Building the Kantorovich potential of seven electrons on 7 sites of a Lieb lattice

A finite lattice model has seven electrons, at most two per site. The sites are A (2,0), B (2,1), C (0,2), D (1,2), E (0,3), F (2,3), G (0,4):

      A
      B
  C D
  E   F
  G

The Coulomb pair energy 60/r is rounded to w = 60, 42, 30, 27, 21, 20, 17, 13 at squared distances r² = 1, 2, 4, 5, 8, 9, 13, 20. A pair on one site has w = 90. The mean occupations are ρ = A 1.6, B 1.9, C 0.7, D 1.1, E 0.5, F 0.8, G 0.4. A plan is a mixture of configurations (lists of occupied sites) with these means, and V is the least mean repulsion of any plan. No quantum state with these occupations has less.

The pair energies are
   A  B  C  D  E  F  G
A 90 60 21 27 17 20 13
B    90 27 42 21 30 17
C       90 60 60 27 30
D          90 42 42 27
E             90 30 60
F                90 27
G                   90

Given any potential u on the sites, call a configuration's repulsion minus its sum of u its net energy. If c is the lowest of the 393 net energies, averaging gives V ≥ c + Σ u_i ρ_i. Start from the Fermi–Amaldi potential, 6/7 of Σ_j w_ij ρ_j, rounded: u = A 285, B 320, C 238, D 282, E 213, F 216, G 164. The lowest are AABCDFG, ABBCDFG, with c = 701 − 285 − 285 − 320 − 238 − 282 − 216 − 164 = −1089, so V ≥ −1089 + 1885.7 = 796.7.

If every lowest configuration has at most k electrons in a set S, but ρ(S) > k, raising u on S by δ gains δ(ρ(S) − k), until a fuller configuration ties. Each step scans many sets for an S with a large gain. It lists the configurations that are lowest, then one that ties with them soonest and its present net energy.
1. S = ABD has ρ = 4.6 but gets 4 from AABCDFG, ABBCDFG. AABBDEF has 5 there, at 848 − 285 − 285 − 320 − 320 − 282 − 213 − 216 = −1073, so δ = 16. Now u = (301, 336, 238, 298, 213, 216, 164), c = −1153, V ≥ 806.3.
2. S = ABCD has ρ = 5.3 but gets 5 from AABBDEF, AABCDFG, ABBCDFG. AABBCDF has 6 there, at 883 − 301 − 301 − 336 − 336 − 238 − 298 − 216 = −1143, so δ = 10. Now u = (311, 346, 248, 308, 213, 216, 164), c = −1203, V ≥ 809.3.
3. S = CE has ρ = 1.2 but gets 1 from AABBCDF, AABBCDG, AABBDEF, AABCDFG, ABBCDFG. AABCDEF has 2 there, at 761 − 311 − 311 − 346 − 248 − 308 − 213 − 216 = −1192, so δ = 11. Now u = (311, 346, 259, 308, 224, 216, 164), c = −1214, V ≥ 811.5.
4. S = D has ρ = 1.1 but gets 1 from AABBCDF, AABBCDG, AABBDEF, AABCDEF, AABCDFG, ABBCDEF, ABBCDFG. AABDDEF has 2 there, at 815 − 311 − 311 − 346 − 308 − 308 − 224 − 216 = −1209, so δ = 5. Now u = (311, 346, 259, 313, 224, 216, 164), c = −1219, V ≥ 812.

The lowest configurations can now be mixed into ρ, and such a plan attains the bound:
probability | configuration | repulsion | sum of u
0.2 | AABBCDG | 831 | 2050
0.2 | AABBDEF | 848 | 2067
0.2 | ABBCDEF | 796 | 2015
0.2 | ABBCDFG | 736 | 1955
0.1 | AABBCDF | 883 | 2102
0.1 | AABDDEF | 815 | 2034
Hence V = 0.2·831 + 0.2·848 + 0.2·796 + 0.2·736 + 0.1·883 + 0.1·815 = 812, which is 287.82 below the mean field, ½Σ_ij w_ij ρ_i ρ_j = 1099.82. Relative to that 287.82, the gap was 5.3% initially, 2.0% after step 1, 0.94% after step 2 and 0.17% after step 3.